Ranking eight arrangements of LiHeH⁴⁺ at R = 1.25 bohr

Two electrons move in the continuum around fixed charges Z = 3, 2 and 1. In atomic units Ĥ is the sum of h = −∇²/2 − ΣZ/r for each electron and the Coulomb energies among the electrons and among the centres. With R = 1.25, the shapes are:
(a) Li and H are each a distance R from He, at an angle of 90° (Cs)
(b) He and H are each a distance R from Li, at an angle of 120° (Cs)
(c) Li and H are each a distance R from He, at an angle of 120° (Cs)
(d) He and H are each a distance R from Li, at an angle of 150° (Cs)
(e) Li and He are each a distance R from H, at an angle of 150° (Cs)
(f) Li and H are each a distance R from He, at an angle of 150° (Cs)
(g) H is a distance R from He and Li is 3R/2 from it, at an angle of 60° (Cs)
(h) H is a distance R from Li and He is 3R/2 from it, at an angle of 60° (Cs)
How are their lowest singlets and triplets ordered?

Bounds are rounded outwards (lower ones down, upper ones up). Widths come from the printed bounds.

Each shape's own Coulomb energy, and certified bounds on its lowest one-electron levels, are:

shape | centres' energy | lower bounds on the levels of h
(a) | 2/1.25 + 6/1.25 + 3/1.768 ≈ 8.097 | 1a′ −6.783, 2a′ −4.833, 3a′ −3.296
(b) | 3/1.25 + 6/1.25 + 2/2.165 ≈ 8.124 | 1a′ −6.958, 2a′ −4.549, 3a′ −3.356
(c) | 2/1.25 + 6/1.25 + 3/2.165 ≈ 7.786 | 1a′ −6.676, 2a′ −4.805, 3a′ −3.089
(d) | 3/1.25 + 6/1.25 + 2/2.415 ≈ 8.028 | 1a′ −6.946, 2a′ −4.524, 3a′ −3.200
(e) | 2/1.25 + 3/1.25 + 6/2.4148 ≈ 6.485 | 1a′ −6.165, 2a′ −4.239, 3a′ −3.090
(f) | 2/1.25 + 6/1.25 + 3/2.415 ≈ 7.642 | 1a′ −6.623, 2a′ −4.788, 3a′ −2.945
(g) | 2/1.25 + 3/1.654 + 6/1.875 ≈ 6.614 | 1a′ −6.205, 2a′ −4.479, 3a′ −3.086
(h) | 3/1.25 + 2/1.654 + 6/1.875 ≈ 6.809 | 1a′ −6.411, 2a′ −4.282, 3a′ −3.266

The electrons' repulsion is positive, so filling those levels gives a lower bound, called bare. Bazley's bound restores part of the repulsion, by the Cauchy–Schwarz inequality 1/r₁₂ ≥ (Q r₁₂ Q)⁻¹ on a set Q of orbital pairs. Correlated Gaussians give the upper bound. If that lies below Bazley's bound ρ on the next level of the same symmetry (or a later one, if several are treated together), their residual, weighted by the inverse kinetic energy, gives a third lower bound (Temple and Lehmann). The lowest singlet has no node and so is totally symmetric, while for other spins the lower bounds are taken over every symmetry and Gaussians are tried in the likeliest. The leading configurations' weights are uncertified. Energies below include the centres' own, unrounded. Each enclosure's width is divided by the difference between the table's highest and lowest upper bounds, and braces group overlapping enclosures.

singlet | lowest found | bare | Bazley | best enclosure | width
(a) | ¹A′ (1a′)² 93% | −5.469 | −4.006 | [−3.9019559, −3.9018718] | 0.019%
(b) | ¹A′ (1a′)² 95% | −5.793 | −4.258 | [−4.1354444, −4.1353870] | 0.013%
(c) | ¹A′ (1a′)² 92% | −5.567 | −4.119 | [−4.0095275, −4.0094594] | 0.016%
(d) | ¹A′ (1a′)² 95% | −5.864 | −4.330 | [−4.1968723, −4.1968168] | 0.013%
(e) | ¹A′ (1a′)² 93% | −5.846 | −4.319 | [−4.1790470, −4.1789804] | 0.015%
(f) | ¹A′ (1a′)² 92% | −5.604 | −4.168 | [−4.0577633, −4.0576947] | 0.016%
(g) | ¹A′ (1a′)² 89% | −5.796 | −4.304 | [−4.165263, −4.165145] | 0.027%
(h) | ¹A′ (1a′)² 94% | −6.013 | −4.469 | [−4.3333218, −4.3332447] | 0.018%

So (h) < (d) < (e) < (g) < (b) < (f) < (c) < (a), with (h) the lowest of these by at least 0.1363724. Of 28 comparisons with the upper bounds, the bare bounds settle 0, Bazley's 19 and the best 28. Without the centres' energy the order is (b) < (d) < (a) < (c) < (f) < (h) < (g) < (e).

triplet | lowest found | bare | Bazley | best enclosure | width
(a) | ³A′ 1a′ 2a′ over 99% | −3.519 | −2.753 | [−2.732108, −2.731999] | 0.012%
(b) | ³A′ 1a′ 2a′ over 99% | −3.384 | −2.610 | [−2.595257, −2.595122] | 0.015%
(c) | ³A′ 1a′ 2a′ 99% | −3.696 | −2.949 | [−2.9274948, −2.9273995] | 0.011%
(d) | ³A′ 1a′ 2a′ over 99% | −3.442 | −2.680 | [−2.652869, −2.652747] | 0.014%
(e) | ³A′ 1a′ 2a′ 98% | −3.920 | −3.418 | [−3.4080947, −3.4080212] | 0.0083%
(f) | ³A′ 1a′ 2a′ 99% | −3.769 | −3.032 | [−3.0130997, −3.0130330] | 0.0075%
(g) | ³A′ 1a′ 2a′ over 99% | −4.070 | −3.495 | [−3.4815223, −3.4814477] | 0.0084%
(h) | ³A′ 1a′ 2a′ 99% | −3.884 | −3.293 | [−3.277172, −3.277048] | 0.014%

So (g) < (e) < (h) < (f) < (c) < (a) < (d) < (b), with (g) the lowest of these by at least 0.0733530. Of 28 comparisons with the upper bounds, the bare bounds settle 3, Bazley's 28 and the best 28. Without the centres' energy the order is (a) < (b) < (c) < (d) < (f) < (g) < (h) < (e).